Casimir inequalities for a spin-½ Heisenberg strip with three sites, five squares and four pentagons per cell

Each cell n ∈ ℤ has spins aₙ, bₙ and cₙ of length ½ (ħ = 1), and

H = Σₙ [aₙ·cₙ + aₙ·aₙ₊₁ + cₙ·cₙ₊₁ + aₙ·bₙ₊₁ + bₙ·cₙ₊₁ + cₙ·aₙ₊₂].

Bound the ground-state energy per cell, e, in exact rationals by adding angular momenta.

Bounds and percentage ranges are rounded outwards (lower ends down, upper ends up), but a fraction's decimal after ≈ is rounded to the nearest. The gap and percentages come from the printed bounds.

Averaged over n, let x = ⟨aₙ·cₙ⟩, y = ⟨aₙ·aₙ₊₁ + cₙ·cₙ₊₁⟩/2, z = ⟨aₙ·bₙ₊₁ + bₙ·cₙ₊₁⟩/2 and u = ⟨cₙ·aₙ₊₂⟩, so that e = x + 2y + 2z + u. A block here is two groups of spins, with one coupling inside each and one between them. The pairs in a group of total length A add up to [A(A + 1) − Σs(s + 1)]/2, and groups of lengths A ≥ B have a scalar product in [−B(A + 1), AB]. A block's lowest level, averaged over its images under the lattice's symmetries, is a linear inequality on the means, and a linear program combines these.

Single bonds give x ≥ −3/4, y ≥ −3/4, z ≥ −3/4 and u ≥ −3/4, so e ≥ −3/4 − 3/2 − 3/2 − 3/4 = −9/2 = −4.5.

Blocks of three spins:
- a₁·(c₁ + b₂) ≥ −½×(1 + 1), so x + z ≥ −1 (the last optimum had −3/2).
- a₂·(a₁ + a₃) ≥ −½×(1 + 1), so y ≥ −1/2 (was −3/4).
- a₃·(c₁ + a₂) ≥ −½×(1 + 1), so y + u ≥ −1 (was −3/2).
- b₂·(a₁ + c₃) ≥ −½×(1 + 1), so z ≥ −1/2 (was −3/4).
Then e = (x + z) + y + (y + u) + z ≥ −1 − 1/2 − 1 − 1/2 = −3. An optimal point is x = −1/2, y = −1/2, z = −1/2, u = −1/2.

Blocks of four spins:
- c₂·(b₁ + a₂ + a₄) ≥ −½×(3/2 + 1), so x + z + u ≥ −5/4 (was −3/2).
- a₂·(a₁ + a₃ + b₃) ≥ −½×(3/2 + 1), so 2y + z ≥ −5/4 (was −3/2).
Then e = (x + z + u) + (2y + z) ≥ −5/4 − 5/4 = −5/2 = −2.5. An optimal point is x = −5/12, y = −5/12, z = −5/12, u = −5/12.

Blocks of five spins:
- a₂·(a₁ + c₂ + a₃ + b₃) ≥ −½×(2 + 1), so x + 2y + z ≥ −3/2 (was −5/3).
- c₂·(b₁ + c₁ + a₂ + a₄) ≥ −½×(2 + 1), so x + y + z + u ≥ −3/2 (was −5/3).
- c₂·(b₁ + c₁ + c₃ + a₄) ≥ −½×(2 + 1), so 2y + z + u ≥ −3/2 (was −5/3).
Then e = (1/3)(x + 2y + z) + (2/3)(x + y + z + u) + (1/3)(2y + z + u) + (2/3)z ≥ −1/2 − 1 − 1/2 − 1/3 = −7/3 ≈ −2.3333. An optimal point is x = −1/3, y = −1/3, z = −1/2, u = −1/3.

Blocks of six spins:
- c₂·(b₁ + c₁ + a₂ + c₃ + a₄) ≥ −½×(5/2 + 1), so x + 2y + z + u ≥ −7/4 (was −11/6).
Then e = (x + 2y + z + u) + z ≥ −7/4 − 1/2 = −9/4 = −2.25. An optimal point is x = −1/4, y = −1/4, z = −1/2, u = −1/2.

All two-group blocks of up to six among nine consecutive spins (ordered a₁, b₁, c₁, a₂, …), with 16 unknowns, give e ≥ −605/298 ≈ −2.0302 from 14 inequalities, a separate certificate that is not printed.

From above, take products of blocks in which two groups at full length are coupled to their least total spin. The projection theorem gives the moments, and a bond between blocks has their product. Periods of 1, 2 and 3 cells were searched.
- Single spins, repeated every two cells: point a₁, b₂, c₂ up and b₁, c₁, a₂ down. Then x = −1/4, y = −1/4, z = (2×1/4 − 2×1/4)/4 = 0 and u = −1/4, so e ≤ −1.
- Pairs, repeated every two cells: couple a₁ with b₂ to a singlet, so that ⟨a₁·b₂⟩ = −3/4; likewise c₁ with c₂; likewise a₂ with b₃. Then x = 0, y = (3×0 − 3/4)/4 = −3/16, z = (−2×3/4 + 2×0)/4 = −3/8 and u = 0, so e ≤ −9/8 = −1.125.
- Up to four spins, repeated every three cells: couple a₁ with b₂ to a singlet, so that ⟨a₁·b₂⟩ = −3/4; likewise b₃ with c₄; couple a₂ + c₃ (spin 1) with c₂ + a₃ (spin 1) to a singlet, so that, for example, ⟨a₂·c₂⟩ = −1/2; point b₁ up. Then x = (0 − 2×1/2)/3 = −1/3, y = (4×0 − 2×1/2)/6 = −1/6, z = (−2×3/4 + 4×0)/6 = −1/4 and u = 0, so e ≤ −7/6 ≈ −1.1667.

Numerically, locally translation-invariant density matrices on 11 spins certify e ≥ −1.871 (1 s for the best cluster tried), and a matrix-product state of bond dimension 32 certifies e ≤ −1.726 (1 s). The gap between the rational bounds −605/298 (from all two-group blocks) and −7/6 is 0.864, about 50% of |e| ≈ 1.726. By the numerical bounds, the rational lower bound's own error is 18 to 36% of that gap.

The matrix-product state has x = −0.195, y = −0.276, z = −0.337 and u = −0.304 (uncertified). Its excess over −9/4, which includes its own error, is the sum of each inequality's slack times its multiplier:

inequality | slack | multiplier | product
x + 2y + z + u ≥ −7/4 | 0.362 | 1 | 0.362
z ≥ −1/2 | 0.163 | 1 | 0.163

These products, from the rounded means, add up to 0.525.

With coupling J on the u bonds, e = x + 2y + 2z + Ju. Keep to coupled pairs. Other blocks can then be used too:
- c₂·(b₁ + a₄) ≥ −½×(1 + 1), so z + u ≥ −1.

J | optimal x, y, z, u | e ≥
0 to 1 | −1/4, −3/8, −1/2, −1/4 | −2 − (1/4)J
1 to 2 | −1/4, −1/4, −1/2, −1/2 | −7/4 − (1/2)J
2 to 4 | −1/4, −1/4, −1/4, −3/4 | −5/4 − (3/4)J